Lehmann's bounds on two ¹A′ levels of LiHeH⁴⁺ (triangle with sides R and 3R/2 at 120°, R = 1.25 bohr)

Two electrons move in the continuum around fixed nuclei: Li is a distance R from He and H is 3R/2 from it, at an angle of 120°, where R = 1.25. In atomic units Ĥ = h₁ + h₂ + 1/r₁₂, with h = −∇²/2 − 3/r_Li − 2/r_He − 1/r_H. Energies omit the nuclear repulsion, 6/1.25 + 2/1.875 + 3/2.724 ≈ 6.968. The point group is Cs, with Li at (0.83, 0, 0), He at (−0.35, −0.41, 0) and H at (−1.77, 0.82, 0). In the sector ¹A′ (totally symmetric), the levels are E₀ ≤ E₁ ≤ …, with each multiplet counted once. Enclose the lowest few together.

Energy bounds are rounded outwards (lower ones and ρ down, upper ones up), and certified gaps are rounded up. The height above E₀ and its percentage come from the printed bounds.

The states of h below −1.41 are counted by the eigenvalues above 1 of its Birman–Schwinger kernel. Expanding that in 1518 Sturmians, with a bound on the rest, shows that eigenvalue number 14 is at most 0.975, so there are only 13: 9×a′ + 4×a″. Gaussian orbitals |i⟩ approximate those, and 6×a′ + 2×a″ more allow for correlation. Bounds on their residuals prove h ≥ Σ eᵢ|i⟩⟨i| − 1.41(1 − P), where P projects on all 21. These are the main ones used below, with their radius about the centre of charge, their mean inverse distance from each kind of centre (which shows where they sit) and their e:

orbital | √⟨r²⟩ | ⟨1/r_Li⟩ | ⟨1/r_He⟩ | ⟨1/r_H⟩ | e
1a′ | 0.936 | 2.85 | 0.94 | 0.38 | −6.568
2a′ | 0.944 | 1.09 | 2.08 | 0.52 | −4.547
3a′ | 1.50 | 0.77 | 0.78 | 0.63 | −2.913
4a′ | 2.0 | 0.67 | 0.67 | 0.70 | −2.471
5a′ | 2.0 | 0.78 | 0.53 | 0.63 | −2.268
6a′ | 1.9 | 0.73 | 0.77 | 0.48 | −2.039

Without repulsion a configuration has its bare energy, the sum of its e. A state with an electron outside P is only known to lie above −6.568 − 1.41 = −7.978, a ceiling on every bound from these orbitals. Bazley's projection restores part of the repulsion: by Cauchy–Schwarz, 1/r₁₂ is at least the operator that is (Q r₁₂ Q)⁻¹ on a set Q of configurations and 0 elsewhere, so that replacement lowers every level.

Alone in Q, a configuration is lifted by 1/⟨r₁₂⟩, which is less than its true ⟨1/r₁₂⟩, while the others stay at their bare energies. The lowest few are:

sector | configuration | bare | ⟨r₁₂⟩ | bare + 1/⟨r₁₂⟩ | ⟨1/r₁₂⟩
¹A′ | (1a′)² | −6.568 − 6.568 = −13.136 | 0.7785 | −11.85 | 1.77
¹A′ | 1a′ 2a′ | −6.568 − 4.547 = −11.115 | 1.206 | −10.29 | 1.15
¹A′ | 1a′ 3a′ | −6.568 − 2.913 = −9.481 | 1.608 | −8.86 | 0.819
¹A′ | (2a′)² | −4.547 − 4.547 = −9.094 | 1.089 | −8.18 | 1.29
¹A′ | 1a′ 4a′ | −6.568 − 2.471 = −9.039 | 2.029 | −8.55 | 0.693
¹A′ | 1a′ 5a′ | −6.568 − 2.268 = −8.836 | 2.011 | −8.34 | 0.711
¹A′ | 1a′ 6a′ | −6.568 − 2.039 = −8.607 | 1.846 | −8.07 | 0.741

That projection supplies a ρ ≤ Eₙ. Take the lowest n Ritz functions ψ of K correlated Gaussians, with upper bounds λ and residuals r = (Ĥ − λ)ψ. If their matrix of (Ĥ − x)(Ĥ − ρ) has k negative eigenvalues, then at least k levels lie between x and ρ, so Eₙ₋ₖ > x. That is Lehmann's bound. Even with half its kinetic energy, h is certified to stay above −12.1. So with T the electrons' kinetic energy and any s > 0, Ĥ + c ≥ (T + s)/2 for c = 24.2 + s/2. Dividing the product by Ĥ + c gives a weighted bound, in which (ρ + c)μ takes the place of ‖r‖² when x is near λ, for a certified μ ≥ 2⟨r|(T + s)⁻¹|r⟩. For comparison, "one by one" estimates the gap from applying that to single functions from the top down, each taking as its ρ the better of the result for the level above and Bazley's bound on it.

¹A′ has 15·16/2 (a′⊗a′) + 6·7/2 (a″⊗a″) = 141 configurations. With Q made from the lowest orbitals:

orbitals | size of Q | E₀ ≥ | E₁ ≥ | E₂ ≥
1 | 1 | −11.852 | −11.115 | −9.481
2 | 3 | −11.814 | −10.207 | −9.481
3 | 6 | −11.812 | −10.205 | −9.039
4 | 7 | −11.809 | −10.205 | −9.039
6 | 16 | −11.778 | −10.184 | −8.863
9 | 31 | −11.773 | −10.168 | −8.857
13 | 55 | −11.771 | −10.167 | −8.843
17 | 101 | −11.707 | −10.109 | −8.834
21 | 141 | −11.666 | −10.077 | −8.820

Take n = 2, ρ = −8.82, s = 5 and c = 26.7. In brackets is each Ritz value's gap to its weighted lower bound, with both rounded outwards:

K | λ₀ | λ₁ | seconds
8 | −11.468 (1.079) | −9.868 (2.517) | 0.2
16 | −11.525 (0.253) | −9.944 (0.921) | 0.4
32 | −11.537 (0.053) | −9.973 (0.193) | 1.0
64 | −11.5405 (0.0077) | −9.978 (0.031) | 2.8
128 | −11.54100 (0.00083) | −9.9796 (0.0033) | 8.5
256 | −11.541045 (0.000092) | −9.97970 (0.00039) | 27

At K = 256, the certified gaps compare with the estimates from the matrix's diagonal alone:

level | ‖r‖²/(ρ − λ) | unweighted gap | μ(ρ + c)/(ρ − λ) | weighted gap | one by one
E₀ | 0.543/2.721045 ≈ 0.20 | 0.21 | 1.38×10⁻⁵·17.88/2.721045 ≈ 9.1×10⁻⁵ | 0.000092 | 0.00015
E₁ | 0.604/1.15970 ≈ 0.52 | 0.53 | 2.46×10⁻⁵·17.88/1.15970 ≈ 0.00038 | 0.00039 | 0.00038

level | leading configurations (uncertified) | best enclosure | height above E₀
E₀ | (1a′)² 93%, 1a′ 2a′ 5% | [−11.541137, −11.541045] | —
E₁ | 1a′ 2a′ 91% | [−9.98009, −9.97970] | [1.560955, 1.561437] (±0.015%)